Two electrons in a double well, in one dimension

Two electrons (ħ = m = 1) move in the continuum on the whole line, in the potential v(x) = −3 exp(−(x + 1.25)²) − 3 exp(−(x − 1.25)²). They have the softened Coulomb repulsion w(r) = 1/√(r² + 1). E is the lowest singlet, and E′ the lowest triplet.

Bounds, including those on v, orbital energies and Onsager's cost, are rounded outwards (lower ones down, upper ones up). Gaps and the percentage recovered come from the printed numbers.

Cutting the line at ±6 with Neumann conditions can only lower E, and v ≥ −0.001 outside. With one or two electrons out there, their repulsion dropped and the rest bounded as below, the energy is at least −2.128 − 0.001 = −2.129 or −2 × 0.001 = −0.002. So a lower bound for |x| < 6 holds on the whole line, up to −2.129.

Inside the cuts, orbitals 1 to 3 have energies of at least −2.128, −1.893, −0.622. Dropping w gives E ≥ −2 × 2.128 = −4.256.

Onsager: w is positive definite, so the two electrons with countercharges 0.9 and 0.9 at −1.25 and 1.25 have energy ≥ 0, self-terms included. In place of their repulsion, v gains 0.9w(|x + 1.25|) + 0.9w(|x − 1.25|), at a cost of ½(2 + 0.9² + 0.9²)w(0) + 0.81w(2.5) ≤ 2.111. The new levels inside the cuts give E ≥ −2 × 0.965 − 2.111 = −4.041, recovering 39% of w's effect (about 0.552).

A preliminary trial state gives E ≤ −3.7. Bazley's inequality w ≥ P[P(w + c)⁻¹P]⁻¹P − c holds for any projection P and shift c > 0. If P keeps the orbital products with energy under the cutoff −3.7 + c, all others stay at or above −3.7, and a finite matrix gives the bound. For the orbitals (1,1) alone, ⟨w⟩ ≈ 0.644 would become 1/0.4725 − 1.5 ≈ 0.616 at c = 1.5. The cutoff −2.2 keeps six singlets and gives −3.705. The final trial state's main configurations in the first eight orbitals have these uncertified weights.
orbitals | energy | in that matrix's lowest state | in the final trial state
(1,1) | −2 × 2.128 = −4.256 | 0.8521 | 0.8509
(2,2) | −2 × 1.893 = −3.786 | 0.1427 | 0.1437
(1,3) | −2.128 − 0.622 = −2.750 | 0.0052 | 0.0052
all others | – | under 0.0005 | 0.0002

Rayleigh–Ritz with walls at ±6 gives upper bounds, and gaps are relative to w's effect, 0.552.
c | cutoff | Neumann states | lower | upper | gap | time
1.5 | −2.2 | 6 | −3.70414 | −3.70322 | 0.17% | 30 ms
3 | −0.7 | 17 | −3.70384 | −3.70366 | 0.033% | 30 ms
5 | 1.3 | 42 | −3.703802 | −3.703769 | 0.0060% | 30 ms
10 | 6.3 | 106 | −3.7037937 | −3.7037899 | 0.00069% | 40 ms
At the fixed cutoff 1.3, c = 0.25 gives −3.704019, c = 2.5 gives −3.703832, c = 5 gives −3.703802 and c = 5.5 gives only the omitted states' 1.3 − 5.5 = −4.2. Altogether −3.7037937 ≤ E ≤ −3.7037899.

The same method encloses the other state.
state | bound without w (inside the cuts) | main orbitals and weight | lower | upper | minus E
lowest triplet | −4.021 | (1,2), 99% | −3.6180585 | −3.6180557 | [0.0857314, 0.0857380]

Other repulsions give:
w | E | E′ − E
0.1/√(r² + 1) | [−4.19093, −4.19092] | [0.21195, 0.21197]
0.25/√(r² + 1) | [−4.09969, −4.09968] | [0.18181, 0.18183]
0.5/√(r² + 1) | [−3.95747, −3.95746] | [0.14056, 0.14058]
1.5/√(r² + 1) | [−3.47781, −3.47779] | [0.05471, 0.05475]